Random isotopes in a harmonic fishbone chain: the zero-point energy

Atoms of mass 1 (A) and 4 (B) on the infinite fishbone chain (a backbone of A sites, each with two B sites hanging from it) have one displacement x each. An A site (1/3 of all) has 2 backbone bonds and 2 side bonds, and a B site has 1 side bond. A bond costs ½K(x_i − x_j)², with K = 1 (backbone) and 2 (side), and each site has a tether x². Independently, with probability 1/5, each atom has its mass multiplied by 9.
Bound the quantum ground-state energy per atom, e, with ħ = 1.

Bounds and ranges, including those in percent, are rounded outwards (lower ends down, upper ends up). Gaps and other percentages come from the printed bounds.

Let ξ = 1 or 1/9 be the factor on an atom's inverse mass, so that ξ_k = ⟨ξᵏ⟩ = 37/45, 65/81, 2917/3645, 5249/6561. With D the force-constant matrix in mass-weighted coordinates, e = ½ tr √D per atom. This is 0.78561 to 0.78562 if every ξ = 1, and 0.26187 to 0.26188 if every ξ = 1/9. It is jointly concave in the ξ's and, as a trace norm, jointly convex in their square roots. By Jensen's inequality, the uniform crystal with ξ = 37/45 gives e ≤ 0.7124, and that with ξ = 169/225 = ⟨√ξ⟩² gives e ≥ 0.6808. The latter is also the energy of two pure domains, up to rounding.

At most μ₀ = 1 mode per atom can have ω > 0. The moments μ_k = tr Dᵏ per atom are sums over closed walks on the atoms. Staying has the weight 8/m on A and 4/m on B, and stepping along a bond −K/m. Using one atom j times brings a factor ξ_j:
μ₁ = (10/3)ξ₁ = 74/27
μ₂ = 22ξ₂ + 2ξ₁² = 38488/2025
μ₃ = (514/3)ξ₃ + 34ξ₁ξ₂ = 1744648/10935
μ₄ = 1366ξ₄ + 344ξ₁ξ₃ + (326/3)ξ₂² + 8ξ₁²ξ₂ ≈ 1393.511

Now 2e sums ω over the modes, and μ_k sums ω²ᵏ. By Hölder's inequality, e ≤ ½√(μ₀μ₁) ≤ 0.8278 and e ≥ ½√(μ₁³/μ₂) ≥ 0.5203. Polynomials that are nonnegative for ω ≥ 0 and have no odd power beyond ω, summed over the modes, do better:
(ω − 1)²(ω − 3)²(ω² + 8ω + 19) = ω⁶ − 23ω⁴ + 235ω² − 384ω + 171 ≥ 0, so 768e ≤ 171μ₀ + 235μ₁ − 23μ₂ + μ₃, or e ≤ 0.6999.
ω(ω − 1.5)²(ω − 3)²(44ω³ + 396ω² + 1251ω + 1458) = 44ω⁸ − 1026ω⁶ + 8322.75ω⁴ − 33716.25ω² + 29524.5ω ≥ 0, so 59049e ≥ 33716.25μ₁ − 8322.75μ₂ + 1026μ₃ − 44μ₄, or e ≥ 0.6198.

Such polynomials with n double roots need the moments up to μ_2n, and the best roots are Gauss nodes. The moments are exact, from an expansion in the fluctuations of ξ with the listed number of terms.
n | μ_2n/μ_(2n−1) | terms | e ≥ | e ≤ | gap/upper bound | seconds from n − 1 to n
2 | 8.73 | 242 | 0.627 | 0.698 | 10% | 0.003
3 | 9.04 | 894 | 0.6669 | 0.6912 | 3.5% | 0.003
4 | 9.25 | 2958 | 0.6697 | 0.6861 | 2.4% | 0.008
5 | 9.41 | 9000 | 0.6745 | 0.6835 | 1.3% | 0.02
6 | 9.53 | 26496 | 0.6759 | 0.6829 | 1.0% | 0.05
8 | 9.68 | 208890 | 0.67969 | 0.68192 | 0.33% | 0.6
10 | 9.78 | 1547036 | 0.68133 | 0.68179 | 0.067% | 5
In all, 0.68133 ≤ e ≤ 0.68179.

The random mixture lies 0.06% to 0.14% above two pure domains, so zero-point motion strictly favours demixing. At other probabilities, with n = 9 or the domains for the lower bound:
probability | μ₁ | μ₂ | e ≥ | e ≤ | excess over domains
0.1 | 82/27 | 14504/675 | 0.73323 (domains) | 0.73380 | at most 0.077%
0.25 | 70/27 | 160/9 | 0.65467 (domains) | 0.65580 | at most 0.18%
0.5 | 50/27 | 952/81 | 0.52374 (domains) | 0.52520 | at most 0.28%
0.75 | 10/9 | 160/27 | 0.39286 | 0.39391 | 0.01% to 0.29%
0.9 | 2/3 | 568/225 | 0.31424 (domains) | 0.31481 | at most 0.19%